A conformal image of the disc, of degree 13 and with twofold symmetry

The region is the image of |z| < 1 under f = z + z³/4 + 3z⁵/20 + 3z⁷/28 + z⁹/18 + z¹¹/22 + z¹³/52. Bound the lowest eigenvalue λ of the continuum −∇² with a hard wall.

Bounds are rounded outwards (lower ones down, upper ones up). Gaps and percentages come from the printed bounds.

Here f′ = 1 + 3z²/4 + 3z⁴/4 + 3z⁶/4 + z⁸/2 + z¹⁰/2 + z¹²/4. As (1 − z²)f′ = 1 − z²/4 − z⁸/4 − z¹²/4 − z¹⁴/4 has a positive real part, f is close-to-convex and so one-to-one (Kaplan). Pulled back to the disc, with z = r exp(iθ), the problem is −∇²ψ = λ|f′|²ψ. The area is π(1 + 3/16 + 9/80 + 9/112 + 1/36 + 1/44 + 1/208) ≤ 1.43567π, so with j = 2.4048255…, Faber–Krahn gives λ ≥ j²/1.43567 ≥ 4.028. The trial state 1 − r² gives λ ≤ 1/(1/6 + 3/320 + 3/1120 + 1/896 + 1/3960 + 1/6864 + 1/43680) ≤ 5.548. The torsion function solves −∇²w₁ = |f′|² term by term:

source | term of w₁ | ∫source×w₁/π
1 | (1 − r²)/4 | 0.145171
9r⁴/16 | (1 − r⁶)/64 | 0.014418
9r⁸/16 | 9(1 − r¹⁰)/1600 | 0.005955
9r¹²/16 | 9(1 − r¹⁴)/3136 | 0.003257
r¹⁶/4 | (1 − r¹⁸)/1296 | 0.000914
r²⁰/4 | (1 − r²²)/1936 | 0.000630
r²⁴/16 | (1 − r²⁶)/10816 | 0.000115
3r²/2 × cos 2θ | (r² − r⁴)/8 × cos 2θ | 0.012255
9r⁶/8 × cos 2θ | 3(r² − r⁸)/160 × cos 2θ | 0.003907
9r¹⁰/8 × cos 2θ | 9(r² − r¹²)/1120 × cos 2θ | 0.002175
3r¹⁴/4 × cos 2θ | (r² − r¹⁶)/336 × cos 2θ | 0.000926
r¹⁸/2 × cos 2θ | (r² − r²⁰)/792 × cos 2θ | 0.000429
r²²/4 × cos 2θ | (r² − r²⁴)/2288 × cos 2θ | 0.000158
3r⁴/2 × cos 4θ | 3(r⁴ − r⁶)/40 × cos 4θ | 0.003205
9r⁸/8 × cos 4θ | 3(r⁴ − r¹⁰)/224 × cos 4θ | 0.001338
3r¹²/4 × cos 4θ | (r⁴ − r¹⁴)/240 × cos 4θ | 0.000570
3r¹⁶/4 × cos 4θ | 3(r⁴ − r¹⁸)/1232 × cos 4θ | 0.000396
r²⁰/4 × cos 4θ | (r⁴ − r²²)/1872 × cos 4θ | 0.000097
3r⁶/2 × cos 6θ | 3(r⁶ − r⁸)/56 × cos 6θ | 0.001148
3r¹⁰/4 × cos 6θ | (r⁶ − r¹²)/144 × cos 6θ | 0.000365
3r¹⁴/4 × cos 6θ | 3(r⁶ − r¹⁶)/880 × cos 6θ | 0.000253
3r¹⁸/8 × cos 6θ | 3(r⁶ − r²⁰)/2912 × cos 6θ | 0.000093
r⁸ × cos 8θ | (r⁸ − r¹⁰)/36 × cos 8θ | 0.000262
3r¹²/4 × cos 8θ | (r⁸ − r¹⁴)/176 × cos 8θ | 0.000136
3r¹⁶/8 × cos 8θ | 3(r⁸ − r¹⁸)/2080 × cos 8θ | 0.000050
r¹⁰ × cos 10θ | (r¹⁰ − r¹²)/44 × cos 10θ | 0.000110
3r¹⁴/8 × cos 10θ | (r¹⁰ − r¹⁶)/416 × cos 10θ | 0.000030
r¹²/2 × cos 12θ | (r¹² − r¹⁴)/104 × cos 12θ | 0.000013

The last column adds up to m₁ ≤ 0.19838. The disc with the same torsional rigidity πm₁ has a lower level (Kohler-Jobin), so λ ≥ j²/√(8m₁) ≥ 4.5906. Iterate −∇²wₙ₊₁ = |f′|²wₙ exactly, with mₙ = ∫|f′|²wₙ/π and m₀ = area/π. Then wₙ has the energy m₂ₙ₋₁/m₂ₙ, an upper bound, and the variance m₂ₙ₋₂/m₂ₙ − (m₂ₙ₋₁/m₂ₙ)². From below, Payne–Rayner's (∫ψ)² ≥ (4π/λ)∫ψ² gives λ²ⁿ⁺¹ ≥ 4/m₂ₙ, and Temple can use λ₂ ≥ 8.05, twice Faber–Krahn's bound (Krahn–Szegő).

n | m₂ₙ₋₁ | m₂ₙ | variance | Payne–Rayner | Temple | upper | Temple's gap/upper | time so far
1 | 0.198375 | 0.0364864 | 9.788 | 4.7860 | 1.691 | 5.437 | 69% | 9 ms
2 | 0.00696523 | 0.00134182 | 0.246 | 4.9530 | 5.104 | 5.191 | 1.7% | 60 ms
3 | 0.000259239 | 5.01357×10⁻⁵ | 0.0271 | 5.0150 | 5.1613 | 5.1708 | 0.18% | 0.2 s

The best mixtures of the first two, three and four iterates put λ in [5.124, 5.177], [5.1664, 5.1678] and [5.167657, 5.167664]. Against the last upper bound, Faber–Krahn is 22% too low, and Kohler-Jobin 11%.